Torsional levels of 3-bromopropene

Let φ be the Br–C–C–C dihedral angle of 3-bromopropene (SMILES C=CCBr). In cm⁻¹, on 2π-periodic functions,

H = −(d/dφ)F(d/dφ) + V, F = 1.97 + 0.58 cos φ + 0.45 cos 2φ + 0.13 cos 3φ,
V = 592 + 74 cos φ + 193 cos 2φ − 456 cos 3φ − 16 cos 4φ + 4 cos 5φ + 6 cos 6φ.

V was fitted to MP2/def2-TZVP energies along a relaxed scan (rms error under 0.5 cm⁻¹ before rounding), and F to the inverse reduced moment of inertia; the rounded numbers define H. Let E₀ < E₁ < … be the levels whose states are even in φ. Bound the ground level E₀ and the spacings above it, and find what they prove about the shape of 3-bromopropene. All claims are about this model, not about experiment.

Bounds, including derived ones, the tabulated min U and any figure marked "at least" or "at most", are rounded outwards (lower ones down, upper ones up). Percentages come from the printed numbers.

Between 0° and 180°, V peaks at 54° (1027.3) and 180° (1153.0). The well at 0° has V = 397.000 and V″ = 3198.00, so its harmonic quantum is √(2·3.13000·3198.00) = 141.490 and its harmonic ground level 467.745. The well at 115° has V = 0.779 and V″ = 4342.11, so its harmonic quantum is √(2·1.56321·4342.11) = 116.513 and its harmonic ground level 59.036.

For any S(φ), Barta's inequality with exp S gives E₀ ≥ min U, where U = V − (FS′)′ − FS′². A cosine series S makes U a polynomial in cos φ, whose minimum is checked by Sturm's theorem.

S = −10.5 cos φ − 6.1 cos 2φ gives U ≈ 320.4 − 250.2 cos φ + 198.9 cos 2φ − 229.4 cos 3φ + 158.1 cos 4φ + 54.0 cos 5φ + 31.1 cos 6φ + 4.8 cos 7φ, with the minima 36.8 at 33° and 31.7 at 116°.

S = −6.794 cos φ − 5.0685 cos 2φ + 2.371 cos 3φ gives a U with the minima 379 at 0°, 57.20 at 108° and 57.19 at 122°.

S = −10.5044 cos φ − 7.5963 cos 2φ + 1.3481 cos 3φ − 0.3292 cos 4φ gives a U with the minima 57.479 at 35°, 57.475 at 109° and 57.477 at 122°.

cosines in S | best min U found | distance to the upper bound 58.394423, relative to the zero-point energy 57.6 | time
1 | 0.7 | 100% | 60 ms
2 | 31.7 | 46% | 100 ms
3 | 57.1 | 2.2% | 200 ms
4 | 57.47 | 1.6% | 200 ms
6 | 58.332 | 0.11% | 400 ms
8 | 58.3870 | 0.013% | 500 ms
12 | 58.39410 | 0.00056% | 1.6 s

Excited levels need another argument. Keep cos mφ for m ≤ M. Within the omitted waves H ≥ 1.5m², and only the first 6 of them couple back, so a finite matrix bounds every level from below. That floor passes E₄ only from m ≈ √(464.7/1.5) = 17.6. The upper ends are Ritz values, and the results after this table use M = 42. Rows that would repeat the one above are left out.

M | E₀ | E₄ | time
6 | [−70, 91] | [154, 836] | 10 ms
12 | [48, 61] | [294, 495] | 10 ms
18 | [58.356, 58.420] | [385, 465] | 20 ms
24 | [58.39437, 58.39448] | [464.715793, 464.715794] | 20 ms
30 | [58.394422, 58.394423] | [464.715793, 464.715794] | 30 ms

In this table Barta's bound with 4 cosines is passed at M = 18. The lowest harmonic level, 59.036, is too high by at least 0.64.

With E₁ in [172.0296, 172.0297], the spacing E₁ − E₀ is 113.63 to 113.64. The same truncation works in the other sector, where the bounds are subtracted before rounding. Among sin mφ, the lowest level is at most 3×10⁻⁹ above E₀. E₀ is about 968.9 below the lowest peak, at 54°.

Which levels belong to the well at 0°? A Ritz vector's residual, over the certified distance to the neighbouring levels, bounds the error in any probability (Davis–Kahan), here by 7×10⁻⁷. The weights from 0° to 54°, with its symmetric images, are:

level | energy | weight
E₀ | [58.394422, 58.394423] | ≤ 0.001
E₁ | [172.0296, 172.0297] | ≤ 0.001
E₂ | [282.6345, 282.6346] | ≤ 0.001
E₃ | [390.0222, 390.0223] | ≤ 0.001
E₄ | [464.715793, 464.715794] | ≥ 0.999

So E₄ is the first of these levels to lie mostly in that range, and it is below the well's rim, 1027.3. That conformer of 3-bromopropene is 406.32 to 406.33 cm⁻¹ above the ground level. Against the well at 115°, the minima alone would say 396.22, and the harmonic levels 408.71.

Gaps and ratios use the printed bounds unless stated. Intermediate decimals and uncertified values are each rounded from full precision.